An off-centre donor in a flat parabolic dot

The confinement has ω_x = 0.5 and ω_y = 0.5. In effective atomic units and without spin, H = ½p² + 0.125(x − 0.5)² + 0.125y² − 1/r. Enclose E, the lowest level with odd parity under y → −y, in the 2D continuum.

Bounds, including intermediate ones, are rounded outwards (lower ones down, upper ones up). Gaps and percentages come from the printed numbers.

Expanded, H = H₀ − 1/r with H₀ = ½p² + 0.125r² − 0.125x + 0.03125. Its normal modes have Ω = 0.5 along x; Ω = 0.5 along y, with one quantum of 0.5 for the odd parity. So its spectrum in the sector starts at E₀ = 1.

Dropping the harmonic terms leaves the Coulomb level n = 3/2, so E ≥ −2/9. Giving 0.27p² to the attraction puts its level n = 3/2 at −(2/9)/0.54. Then H₀ − 0.27p² starts at 1·√0.46 ≥ 0.6782. Together, E ≥ 0.2666. From above, the trial function r e^(−λr) with n, abs(m) = 3/2, 1 has ⟨H⟩ = 0.5λ² − (2/3)λ + 0.03125 + 0.625/λ², and λ = 1.3 gives E ≤ 0.3795.

To prove E ≥ ε, show that H − ε has no negative eigenvalue. For a share t of the kinetic energy, write H − ε = [t(p² + λ²)/2 − 1/r] + W. The bracket is diagonal in the Sturmians, which are Coulomb functions with the common exponent λ and ⟨1/r⟩ = 1. Its entries are tλn − 1, with n = radial nodes + |m| + ½, so only the first few are negative. If W ≥ 0, then W ≥ WP(PWP)⁻¹PW for any projector P (Aronszajn), and with P on a few Sturmians that leaves a finite matrix. For one function φ, with w = ⟨s, Wφ⟩ on each Sturmian s, the determinant changes sign, so that one negative eigenvalue is lifted, if ⟨φ, Wφ⟩ + Σw²/(tλn − 1) < 0. Sturmians left out of a table have w = 0.

Take t = 0.41, λ = 1.5 and ε = 0.3068. Then H₀ − 0.205p² starts at 1·√0.59 ≥ 0.76811. That is at least ε + tλ²/2 = 0.76805, so W ≥ 0. For the single Sturmian φ with n, abs(m) = 3/2, 1,
  Wφ = [1.3275/r − 1.40055 + 0.125r² − 0.125x]φ.
The table has each operator's element between s and φ at λ = 1. By scaling, w is their sum with the weights −1.40055/1.5 = −0.9337, 0.125/1.5³ ≈ 0.037037 and −0.125/1.5² ≈ −0.055556, plus 1.3275 for s = φ.
s (n, abs(m)) | overlap | r² | x | w | tλn − 1 | w²/(tλn − 1)
3/2, 1 | 3/2 | 15/2 | 0 | 0.2047 | −0.0775 | −0.5407
5/2, 1 | −√3/2 | −15√3/2 | 0 | 0.3275 | 0.5375 | 0.1995
5/2, 2 | 0 | 0 | 5√3/4 | −0.1203 | 0.5375 | 0.02692
7/2, 1 | 0 | 15√6/4 | 0 | 0.3402 | 1.1525 | 0.1004
7/2, 2 | 0 | 0 | −√15/4 | 0.05379 | 1.1525 | 0.002511
9/2, 1 | 0 | −3√10/4 | 0 | −0.08784 | 1.7675 | 0.004365
The last column and ⟨φ, Wφ⟩ = 0.2047 add up to −0.0023 < 0. That lifts the bracket's only negative entry, so E ≥ 0.3068.

Now P takes all Sturmians with n ≤ N. The upper bound is Rayleigh–Ritz's in the same shells, with its own λ, and both are checked in interval arithmetic.
N | functions | λ | t | lower | upper | gap/binding | seconds, given λ
3/2 | 1 | 1.5 | 0.41 | 0.3068 | 0.380 | 0.11 | 0.01
5/2 | 3 | 2 | 0.272 | 0.3092 | 0.326 | 0.024 | 0.01
7/2 | 6 | 2.4 | 0.2023 | 0.31018 | 0.3149 | 0.0069 | 0.02
11/2 | 15 | 2.4 | 0.2021 | 0.311090 | 0.31144 | 5.1e-4 | 0.02
15/2 | 28 | 2.4 | 0.2021 | 0.3111282 | 0.311152 | 3.5e-5 | 0.03
21/2 | 55 | 3 | 0.1372 | 0.31113734 | 0.31113782 | 7.0e-7 | 0.04
The binding energy obeys 0.68886218 ≤ E₀ − E ≤ 0.68886266, and relative gaps use its lower end. The earlier lower bounds fall short of the best upper one by 77% (free atom), 6.5% (shared kinetic energy) and 0.63% (one-function projection).

Perturbation theory from −2/9 adds 1.4375 at first order, and −14.13 (|m| = 1) and −0.2719 (|m| = 2) at second order. Its total, −13.2, is below the best lower bound by 1960% of the binding energy.

Keeping only the lowest angular momenta, at N = 15/2 and the same λ, with t searched afresh:
max abs(m) | its weight in ψ at N = 21/2 (uncertified) | lower | upper
1 | 0.9784 | 0.3084 | 0.327
2 | 0.0213 | 0.311117 | 0.31146
3 | 2.4e-4 | 0.3111280 | 0.311156
4 | 1.9e-6 | 0.3111282 | 0.311152
5 | 1.2e-8 | 0.3111282 | 0.311152

The best Ritz function's moments (uncertified), with the first trial's in brackets, are ⟨1/r⟩ ≈ 0.784 (0.867), ⟨x²⟩ ≈ 0.774 (0.740), ⟨y²⟩ ≈ 2.10 (2.22) and ⟨x⟩ ≈ 0.247 (0).

Other levels, bounded the same way:
sector | level | lower | upper | level − E ≥ | ≤
even in y | 1 | −1.92497 | −1.92493 | −2.23611 | −2.23606

The sector's lowest level of H + gx is concave in g, and its slope is the mean ⟨x⟩. So the chords between lower bounds at ±g and E ≤ 0.31113782 enclose that mean.
g | lower at g | lower at −g | mean ≥ | ≤
0.04 | 0.31941007 | 0.29957436 | 0.206 | 0.290
0.004 | 0.31211076 | 0.31013101 | 0.2432 | 0.2518
0.0004 | 0.31123616 | 0.31103815 | 0.2458 | 0.2492